The transverse-field Ising model on a 10-site fragment of the face-centred cubic lattice, at Γ = 2

With Pauli matrices on 10 sites, H = C − Γ Σ Xᵢ and C = Σ J ZᵢZⱼ over 15 bonds:
J = −1 on 1–3, 1–4, 2–7, 2–8, 3–4, 3–5, 3–9, 4–6, 4–9, 5–6, 5–7, 6–8, 7–8, 7–10, 8–10
Bound the lowest energy E₀.

Bounds are rounded outwards (lower ones down, upper ones up), and the values g(b) are rounded down before they are summed. Errors come from the printed bounds.

C is least, −15, in 2 configurations, such as all up. So −15 − 10×2 = −35 ≤ E₀ ≤ −20, the energy with every X = 1. Give each site half of its bonds' energy, of size at most ½Σ|J|. Xᵢ anticommutes with that, so E₀ ≥ −4×√(2² + 1²) − 2×√(2² + 1.5²) − 4×√(2² + 2²) ≥ −25.258.

No off-diagonal element is positive, so E₀ ≥ min Hψ/ψ over configurations, for any ψ > 0 (Barta). Take ψ = r^(C/2) with r = 0.776. If flipping site i raises C by 2bᵢ, then Hψ/ψ = Σ g(bᵢ) with g(b) = −b/2 − 2×0.776ᵇ, which is at least −2.726 at b = 4, −2.435 at 3, −2.205 at 2, −2.052 at 1, −2 at 0, −2.078 at −1, −2.322 at −2, −2.781 at −3, −3.516 at −4. The worst configuration at each value of C:
C | configurations | down spins of the worst | Hψ/ψ
−15 | 2 | {} | 4g(4) + 2g(3) + 4g(2) ≥ −24.594
−11 | 12 | {1} | 2g(4) + 2g(3) + 5g(2) + g(−2) ≥ −23.669
−9 | 8 | {5} | 2g(4) + 6g(2) + g(1) + g(−3) ≥ −23.515
−7 | 62 | {3} | 2g(4) + g(3) + 3g(2) + g(1) + 2g(0) + g(−4) ≥ −24.07
−5 | 64 | {1,5} | g(4) + 5g(2) + g(1) + g(0) + g(−2) + g(−3) ≥ −22.906
−3 | 136 | {3,4} | 2g(4) + 2g(2) + 2g(1) + 4g(−2) ≥ −23.254
−1 | 176 | {4,5} | g(4) + 3g(2) + 3g(0) + g(−1) + g(−3) + g(−4) ≥ −23.716
1 | 254 | {3,7} | g(3) + 2g(2) + 4g(0) + g(−1) + 2g(−4) ≥ −23.955
3 | 192 | {2,4,5} | 2g(2) + 4g(0) + g(−1) + g(−2) + g(−3) + g(−4) ≥ −23.107
5 | 44 | {3,4,7} | g(2) + g(1) + 2g(0) + g(−1) + 4g(−2) + g(−4) ≥ −23.139
7 | 72 | {3,6,7} | 6g(0) + 2g(−3) + 2g(−4) ≥ −24.594
9 | 2 | {3,4,7,8} | 2g(−1) + 8g(−2) ≥ −22.732
So Barta's bound is E₀ ≥ −24.594.

The eigenvector certifies −22.67055 ≤ E₀ ≤ −22.67054. It has mean X ≈ 0.80, and weight ≈ 0.15 on the 2 minima of C. Optimized Barta and Rayleigh bounds, with sizes counted after symmetry, and errors from that upper end relative to the 2.67054 that it gains below −20:
  log ψ ∝ C (1 parameter): −24.589 (72%) and −22.507 (6.1%)
  a weight per bond (4 parameters): −24.217 (58%) and −22.509 (6.0%)
  + ZᵢZⱼ at distance 2 (8 parameters): −23.310 (24%) and −22.642 (1.1%)
  + all ZᵢZⱼ (11 parameters): −23.143 (18%) and −22.657 (0.51%)
  + any function of each bᵢ (14 parameters): −22.868 (7.4%) and −22.6660 (0.17%)
Minimizing ⟨H⟩ subject only to ⟨O†O⟩ ≥ 0 needs no enumeration. It gives −23.020 (13%; 36 moments) with O spanned by 1 and single Paulis, −23.020 (13%; 67 moments) with bond ZZ too and −22.702 (1.2%; 341 moments, 0.3 s) with all bond strings.

The two simple lower bounds at other fields, each retuned:
Γ | anticommutation ≥ | r | Barta ≥ | E₀ ≤
0.25 | −15.23 | 0.431 | −15.27 | −15.11
1 | −18.21 | 0.646 | −17.91 | −16.82
3 | −33.78 | 0.841 | −33.09 | −31.52
10 | −101.22 | 0.9501 | −100.87 | −100.39